An organic radical with 23 nuclei, in a field

An electron spin 1/2 has H = 200 Sᶻ + Σ A S·I (model values, MHz) with 4 × ¹⁴N (I = 1, A = 40), 2 × ¹H (I = 1/2, A = 24), 3 × ¹⁹F (I = 1/2, A = 10), 4 × ¹H (I = 1/2, A = 4), 4 × ¹⁴N (I = 1, A = 1) and 6 × ¹⁹F (I = 1/2, A = −50). Bound the lowest energy E at M = Sᶻ + Σ Iᶻ = −6, 0 and 5.

Bounds are rounded outwards (lower ones down, upper ones up), and the pieces' minima and the coefficients in Hψ/ψ are rounded down. Gains and percentages come from the printed bounds.

A star of bonds has no sign problem, so by Perron–Frobenius each group's total spin K is maximal in the lowest state, K = (4, 1, 3/2, 2, 4, 3). Give each a piece A S·K + βSᶻ − μm, with m = Sᶻ + Kᶻ. These sum to H − μM if Σβ = 200 + 5μ, and then E ≥ μM + the sum of their minima. Their lower Breit–Rabi levels are −A/4 − μm − ½√(A²(K+½)² + 2Aβm + β²), or AK/2 ± β/2 − μm in the stretched states m = ±(K+½). With μ = 0, β = (100, 60, 26, 11, 3, 0) gives E ≥ −142.665 − 45.800 − 22.475 − 10.395 − 3.795 − 75.000 = −300.13 at every M.

Barta's bound is E ≥ min Hψ/ψ for any ψ > 0, with the off-diagonal elements made negative. View a group as 2K qubits with n up, and take ψ = Π zⁿ. To the diagonal energy, flip-flops add −Σ|A|z(2K − n)/2 with the electron up, and −Σ|A|n/(2z) with it down.

M = −6. The basis state Sᶻ = −1/2, Kᶻ = (4, 1, −3/2, −2, −4, −3) gives E ≤ −(200 + 40×4 + 24×1 − 10×3/2 − 4×2 − 1×4 + 50×3)/2 = −253.5. With μ = −9 the minima are:
  A = 40, β = 126, at m = 5/2: −10 + 22.5 − ½√(180² + 25200 + 126²) ≥ −123.033
  A = 24, β = 56.4, at m = 1/2: −6 + 4.5 − ½√(36² + 1353.6 + 56.4²) ≥ −39.680
  A = 10, β = 24.7, at m = −1: −2.5 − 9 − ½√(20² − 494 + 24.7²) ≥ −22.859
  A = 4, β = 1.3, at m = −5/2 (stretched): 4 − 0.65 − 22.5 ≥ −19.150
  A = 1, β = −4.7, at m = −9/2 (stretched): 2 + 2.35 − 40.5 ≥ −36.150
  A = −50, β = −48.7, at m = −7/2 (stretched): −75 + 24.35 − 31.5 ≥ −82.150
So E ≥ −123.033 − 39.680 − 22.859 − 19.150 − 36.150 − 82.150 + 54 = −269.022. With z = (1.6, 1.5, 0.33, 0.11, 0.026, 1), Hψ/ψ is at least:
  electron up, Σn = 9: −378.434 + 52n₁ + 30n₂ + 6.65n₃ + 2.22n₄ + 0.513n₅, least at (0, 0, 0, 0, 3, 6): −376.895
  electron down, Σn = 10: −69.5 − 32.5n₁ − 20n₂ − 20.152n₃ − 20.182n₄ − 19.731n₅, least at (8, 0, 0, 2, 0, 0): −369.864
So E ≥ −376.895 by Barta. Diagonalizing 2680 states certifies [−262.742, −262.741], with ⟨Kᶻ⟩ ≈ (3.86, 0.96, −1.44, −1.99, −4.00, −2.92).

M = 0. The basis state Sᶻ = −1/2, Kᶻ = (4, 1, 3/2, 1, −4, −3) gives E ≤ −(200 + 40×4 + 24×1 + 10×3/2 + 4×1 − 1×4 + 50×3)/2 = −274.5. With μ = −1.8 the minima are:
  A = 40, β = 94, at m = 7/2: −10 + 6.3 − ½√(180² + 26320 + 94²) ≥ −133.658
  A = 24, β = 59, at m = 1/2: −6 + 0.9 − ½√(36² + 1416 + 59²) ≥ −44.448
  A = 10, β = 26, at m = 1: −2.5 + 1.8 − ½√(20² + 520 + 26²) ≥ −20.675
  A = 4, β = 20, at m = −1/2: −1 − 0.9 − ½√(10² − 80 + 20²) ≥ −12.147
  A = 1, β = 4, at m = −9/2 (stretched): 2 − 2 − 8.1 ≥ −8.100
  A = −50, β = −12, at m = −5/2: 12.5 − 4.5 − ½√(175² − 3000 + 12²) ≥ −75.321
So E ≥ −133.658 − 44.448 − 20.675 − 12.147 − 8.100 − 75.321 = −294.349. With z = (1.6, 1.6, 1.6, 1.6, 1, 1), Hψ/ψ is at least:
  electron up, Σn = 15: −415.7 + 52n₁ + 31.2n₂ + 13n₃ + 5.2n₄ + n₅, least at (0, 0, 0, 1, 8, 6): −402.5
  electron down, Σn = 16: −69.5 − 32.5n₁ − 19.5n₂ − 8.125n₃ − 3.25n₄ − n₅, least at (8, 2, 3, 3, 0, 0): −402.625
So E ≥ −402.625 by Barta. Diagonalizing 5624 states certifies [−282.809, −282.808], with ⟨Kᶻ⟩ ≈ (3.93, 0.99, 1.49, 1.01, −4.00, −2.94).

M = 5. The basis state Sᶻ = −1/2, Kᶻ = (4, 1, 3/2, 2, 0, −3) gives E ≤ −(200 + 40×4 + 24×1 + 10×3/2 + 4×2 + 50×3)/2 = −278.5. With μ = −0.5 the minima are:
  A = 40, β = 96, at m = 7/2: −10 + 1.75 − ½√(180² + 26880 + 96²) ≥ −139.109
  A = 24, β = 59, at m = 1/2: −6 + 0.25 − ½√(36² + 1416 + 59²) ≥ −45.098
  A = 10, β = 26, at m = 1: −2.5 + 0.5 − ½√(20² + 520 + 26²) ≥ −21.975
  A = 4, β = 10, at m = 3/2: −1 + 0.75 − ½√(10² + 120 + 10²) ≥ −9.195
  A = 1, β = 10, at m = −3/2: −0.25 − 0.75 − ½√(4.5² − 30 + 10²) ≥ −5.750
  A = −50, β = −3.5, at m = −1/2: 12.5 − 0.25 − ½√(175² − 175 + 3.5²) ≥ −75.018
So E ≥ −139.109 − 45.098 − 21.975 − 9.195 − 5.750 − 75.018 − 2.5 = −298.645. With z = (1.7, 1.7, 3.2, 9.5, 41, 1), Hψ/ψ is at least:
  electron up, Σn = 20: −681.3 + 54n₁ + 32.4n₂ + 21n₃ + 21n₄ + 21n₅, least at (0, 0, 3, 4, 7, 6): −387.3
  electron down, Σn = 21: −69.5 − 31.765n₁ − 19.059n₂ − 6.563n₃ − 2.211n₄ − 0.513n₅, least at (8, 2, 3, 4, 4, 0): −392.323
So E ≥ −392.323 by Barta. Diagonalizing 3382 states certifies [−286.6118, −286.6117], with ⟨Kᶻ⟩ ≈ (3.94, 0.99, 1.50, 2.00, 0.002, −2.94).

Each bound's distance from the upper end of E's enclosure, relative to that end's gain below the basis state. The last two bounds optimize a log ψ that is quadratic in the n's:
M | gain | pieces | Barta | quadratic, lower | quadratic, upper
−6 | 9.241 | 68% | 1235% | −265.67 (32%) | −262.706 (0.38%)
0 | 8.308 | 139% | 1442% | −287.05 (51%) | −282.793 (0.18%)
5 | 8.1117 | 148% | 1303% | −290.49 (48%) | −286.6031 (0.11%)